Forces and potentials from energy bounds for ¹A₁, ³T₂ and ³A₁ in two electrons on charges 3/2, 1/2, 1/2, 1/2 and 1/2 (centred tetrahedron, R = 2.5 bohr)

Two electrons move in the continuum around fixed point charges: X(2), X(3), X(4) and X(5) form a regular tetrahedron, at a distance R from X(1) at its centre, where R = 2.5. In atomic units Ĥ = h₁ + h₂ + 1/r₁₂, with h = −∇²/2 − (3/2)/r_X(1) − (1/2)/r_X(2) − (1/2)/r_X(3) − (1/2)/r_X(4) − (1/2)/r_X(5). Energies omit the Coulomb energy among the centres, 4·(3/4)/2.5 + 6·(1/4)/4.082 ≈ 1.567. The point group is Td, with X(1) at (0, 0, 0) and X(2) at (1.44, 1.44, 1.44) and the others placed by symmetry. In each of the sectors ¹A₁ (totally symmetric), ³T₂ (transforming like z) and ³A₁, the levels are E₀ ≤ E₁ ≤ …, with each multiplet counted once. What does an enclosure of E₀ prove about the exact state?

Bounds are rounded outwards (lower ones and ρ down, upper ones up), and the factor 2λ + 2c − s is rounded up. Relative widths come from the printed numbers.

Certified lower bounds on the levels of h include −1.9248 (1a₁), −0.9989 (1t₂), −0.9194 (2a₁), −0.6346 (2t₂), −0.5129 (3t₂), −0.4802 (3a₁) and −0.4002 (4a₁). Their sums bound the levels of Ĥ, as the repulsion is positive. Bazley's projection, 1/r₁₂ ≥ (Q r₁₂ Q)⁻¹ with Q spanned by the pairs of 40 orbitals, restores part of it:

sector | some low configurations without repulsion | Bazley's E₀ ≥ | Bazley's E₁ ≥
¹A₁ | (1a₁)² −3.8496, 1a₁ 2a₁ −2.8442, 1a₁ 3a₁ −2.4050 | −3.0866 | −2.4219
³T₂ | 1a₁ 1t₂ −2.9237, 1a₁ 2t₂ −2.5594, 1a₁ 3t₂ −2.4377 | −2.5378 | −2.2720
³A₁ | 1a₁ 2a₁ −2.8442, 1a₁ 3a₁ −2.4050, 1a₁ 4a₁ −2.3250 | −2.5004 | −2.2059

A normalized ψ of K correlated Gaussians has λ = ⟨Ĥ⟩ and r = (Ĥ − λ)ψ. Even with half its kinetic energy, h is certified to stay above −3.3. So with T the electrons' kinetic energy and any s > 0, Ĥ + c ≥ (T + s)/2 for c = 6.6 + s/2. Given ρ ≤ E₁ and μ ≥ ⟨r|(Ĥ + c)⁻¹|r⟩, the weighted Temple inequality bounds λ − E₀ by ε = μ(ρ + c)/(ρ − λ). Where Bazley's bound on E₀ is closer, ε is the distance to that. The part χ of ψ orthogonal to the exact state lies above ρ and has ⟨χ|Ĥ − E₀|χ⟩ ≤ ε, so ‖χ‖² ≤ b = ε/(ρ − λ) and ⟨χ|T|χ⟩ ≤ τ = 2ε + (2λ + 2c − s)b. By hydrogen's inequality ⟨χ|1/r|χ⟩ ≤ ‖χ‖‖∇χ‖, its 1/r₁₂ is at most √(bτ), and its Σ1/r over both electrons twice that. For an operator A ≥ 0, √⟨A⟩ obeys the triangle inequality, so the exact mean lies between the two values (√⟨ψ|A|ψ⟩ ± √⟨χ|A|χ⟩)², once the larger is divided by 1 − b. Each step is rounded outwards, with μ covering the rounding of λ, and each ± has one more unit in its last digit for the rounding of the root before it. Each Σ1/r is averaged over equivalent centres.

¹A₁ has ρ = −2.422, s = 2 and c = 7.6. Some smaller bases give:

K | λ | μ | ε | b | τ | √(T in ψ) ± √τ | exact T
8 | −3.0479 | 0.00655 | 0.0387 | 0.0619 | 0.518 | 1.241 ± 0.721 | [0.2, 4.2]
16 | −3.05048 | 0.000938 | 0.00773 | 0.0123 | 0.103 | 1.242 ± 0.322 | [0.8, 2.5]
32 | −3.050830 | 0.000108 | 0.000890 | 0.00142 | 0.0119 | 1.242 ± 0.111 | [1.27, 1.84]

At K = 64 (36 s), λ = −3.0508677 and μ = 7.46×10⁻⁶. Rounding up, ε = 0.0000615, b = 0.0000615/0.6288677 = 9.78×10⁻⁵, τ = 2·0.0000615 + 7.10·9.78×10⁻⁵ = 0.000818 and √(bτ) = 0.000283.

A | mean in ψ | its root ± √(bound in χ) | exact mean | relative width
T | 1.54276 | 1.2421 ± 0.0288 | [1.47, 1.62] | 9.7%
1/r₁₂ | 0.66738 | 0.8169 ± 0.0170 | [0.639, 0.696] | 8.5%
Σ1/r_X(1) | 2.43995 | 1.5620 ± 0.0239 | [2.36, 2.52] | 6.6%
Σ1/r_X(2) | 0.80054 | 0.8947 ± 0.0239 | [0.758, 0.844] | 11%

³T₂ has ρ = −2.272, s = 2 and c = 7.6. Some smaller bases give:

K | λ | μ | ε | b | τ | √(T in ψ) ± √τ | exact T
16 | −2.5331 | 0.00181 | 0.0047 | 0.0181 | 0.157 | 1.199 ± 0.398 | [0.6, 2.6]
32 | −2.53388 | 0.000253 | 0.00392 | 0.0150 | 0.130 | 1.198 ± 0.362 | [0.6, 2.5]
64 | −2.533978 | 2.75×10⁻⁵ | 0.000560 | 0.00214 | 0.0186 | 1.198 ± 0.138 | [1.12, 1.79]

At K = 128 (52 s), λ = −2.5339888 and μ = 3.88×10⁻⁶. Rounding up, ε = 0.0000790, b = 0.0000790/0.2619888 = 0.000302, τ = 2·0.0000790 + 8.14·0.000302 = 0.00262 and √(bτ) = 0.000890.

A | mean in ψ | its root ± √(bound in χ) | exact mean | relative width
T | 1.43642 | 1.1985 ± 0.0513 | [1.31, 1.57] | 18%
1/r₁₂ | 0.35757 | 0.5980 ± 0.0300 | [0.322, 0.395] | 20%
Σ1/r_X(1) | 1.85674 | 1.3626 ± 0.0423 | [1.74, 1.98] | 13%
Σ1/r_X(2) | 0.77143 | 0.8783 ± 0.0423 | [0.69, 0.85] | 21%

³A₁ has ρ = −2.206, s = 2 and c = 7.6. Some smaller bases give:

K | λ | μ | ε | b | τ | √(T in ψ) ± √τ | exact T
8 | −2.4944 | 0.00622 | 0.0060 | 0.0209 | 0.184 | 1.253 ± 0.430 | [0.6, 2.9]
16 | −2.4969 | 0.00102 | 0.0035 | 0.0121 | 0.107 | 1.254 ± 0.329 | [0.8, 2.6]
32 | −2.49731 | 9.66×10⁻⁵ | 0.00179 | 0.00615 | 0.0541 | 1.254 ± 0.234 | [1.0, 2.3]

At K = 64 (37 s), λ = −2.497351 and μ = 6.96×10⁻⁶. Rounding up, ε = 0.000129, b = 0.000129/0.291351 = 0.000443, τ = 2·0.000129 + 8.21·0.000443 = 0.00390 and √(bτ) = 0.00132.

A | mean in ψ | its root ± √(bound in χ) | exact mean | relative width
T | 1.57214 | 1.2539 ± 0.0626 | [1.41, 1.74] | 21%
1/r₁₂ | 0.32005 | 0.5657 ± 0.0365 | [0.280, 0.363] | 26%
Σ1/r_X(1) | 1.95614 | 1.3986 ± 0.0515 | [1.81, 2.11] | 15%
Σ1/r_X(2) | 0.72767 | 0.8530 ± 0.0515 | [0.64, 0.82] | 25%

The total energy E is E₀ ∈ [λ − ε, λ] plus the centres' own [1.5674, 1.5675]. The virial theorem gives the force on a uniform stretch, −R dE/dR = E + ⟨T⟩:

state | E | E + ⟨T⟩ | dE/dR | the frame tends to
¹A₁ | [−1.4836, −1.4833] | [−0.0136, 0.1367] | [−0.055, 0.006] | undecided
³T₂ | [−0.9667, −0.9664] | [0.3433, 0.6036] | [−0.25, −0.13] | expand
³A₁ | [−0.9301, −0.9298] | [0.4799, 0.8102] | [−0.33, −0.19] | expand

The exact means are ordered (with overlapping ones in braces) as follows.
T: {³T₂, ³A₁, ¹A₁}
1/r₁₂: {³A₁, ³T₂} < ¹A₁
Σ1/r_X(1): {³T₂, ³A₁} < ¹A₁
Σ1/r_X(2): {³A₁, ³T₂, ¹A₁}